Lowest level of a crossing of two quantum wells with 100 meV barriers

In this cross-section the outer rectangles reach to infinity. The inner column is 3 nm wide, and the inner row is 6 nm high.

 1  [2]  3
[4] [5] [6]
 7  [8]  9

Brackets mark the well material, with V = 0 and effective mass m = 0.06. Elsewhere V = 100 meV and m = 0.067. Bound the lowest level E of −∇·c∇ + V in the plane, where c = (38.1/m) meV·nm², and its binding energy below the continuum of the quantum wells. Where is the coarse lower bound's slack?

Bounds, including those on the binding energy, are rounded outwards (lower ones down, upper ones up). Gaps and binding energies come from the printed bounds.

In meV and nm, c = 635.0 in the well and 568.7 outside. Motion along any one column or row costs at least that line's one-dimensional lowest level ε.

line | well widths | ε ≥
column 1, 4, 7 | 6 nm | 45.4
column 2, 5, 8 | unbounded | 0
column 3, 6, 9 | 6 nm | 45.4
row 1, 2, 3 | 3 nm | 73.9
row 4, 5, 6 | unbounded | 0
row 7, 8, 9 | 3 nm | 73.9

The outermost lines put the continuum's edge between 45.4938 and 45.4939. With ε as the potential along the other axis, and the smaller c throughout, the adiabatic bound is E ≥ 38.7 by columns and 37.8 by rows. Hard walls around a 6 nm strip give E ≤ 635.0×π²/36 ≤ 174.1, too high to show binding.

Hersch's method gives each shared border its own number p, and adds p∫ψ² over that border to the energy on one side and −p∫ψ² on the other, which changes nothing in total. Each rectangle then separates into intervals with these Robin coefficients at their ends (c∂ψ/∂n + pψ = 0), and E is at least the lowest rectangle's level. The table gives each interval's two coefficients and its ground state, with rounded constants and coordinates measured within the rectangle, and adds up the exact levels, each rounded down.

rectangle | x ends: ground state | y ends: ground state | level ≥
1 | (open, −80): exp(0.141x) | (−164, open): exp(−0.288y) | 100 − 11.3 − 47.3 = 41.4
2 | (80, 80): cos(0.281x − 0.42) | (−74, open): exp(−0.117y) | 50.1 − 8.7 = 41.4
3 | (−80, open): exp(−0.141x) | (−164, open): exp(−0.288y) | 100 − 11.3 − 47.3 = 41.4
4 | (open, −30): exp(0.0472x) | (164, 164): cos(0.260y − 0.78) | −1.5 + 43.0 = 41.5
5 | (30, 30): cos(0.175x − 0.26) | (74, 74): cos(0.186y − 0.56) | 19.5 + 22.0 = 41.5
6 | (−30, open): exp(−0.0472x) | (164, 164): cos(0.260y − 0.78) | −1.5 + 43.0 = 41.5
7 | (open, −80): exp(0.141x) | (open, −164): exp(0.288y) | 100 − 11.3 − 47.3 = 41.4
8 | (80, 80): cos(0.281x − 0.42) | (open, −74): exp(0.117y) | 50.1 − 8.7 = 41.4
9 | (−80, open): exp(−0.141x) | (open, −164): exp(0.288y) | 100 − 11.3 − 47.3 = 41.4

Hence E ≥ 41.4, set by rectangles 1, 2, 3, 7, 8 and 9. Subdividing tightens this. Each row below uses the optimal p on its grid for the lower bound, and Rayleigh–Ritz with piecewise biquadratic functions for the upper one. Those end in exponential tails.

parts per inner side | per open side | numbers p | lower | upper | gap/binding | time
1 | 1 | 12 | 41.58 | 43.72 | 76% | 4 ms
2 | 2 | 60 | 42.51 | 42.96 | 16% | 8 ms
4 | 4 | 264 | 42.650 | 42.698 | 1.7% | 20 ms
8 | 8 | 1104 | 42.6706 | 42.6796 | 0.32% | 60 ms
16 | 17 | 4900 | 42.6764 | 42.6785 | 0.075% | 0.3 s

It binds by 2.8153 to 2.8175 meV (the table divides by the first), where the adiabatic bound allows 6.8 and the certificate 4.1.

With undivided rectangles, the best p makes all 9 levels equal, and their Lagrange multipliers act as probabilities. On the best trial state the 9 inequalities have a total slack of 42.6785 − 41.58 ≈ 1.1. The shares, uncertified, are:

rectangle | multiplier | trial probability | slack
4, 6 (each) | 29.8% | 29.6% | 6.7%
5 | 8.9% | 11.2% | 3.8%
1, 3, 7, 9 (each) | 5.3% | 5.6% | 14.3%
2, 8 (each) | 5.1% | 3.6% | 12.7%
sum as rounded | 99.9% | 100.0% | 99.8%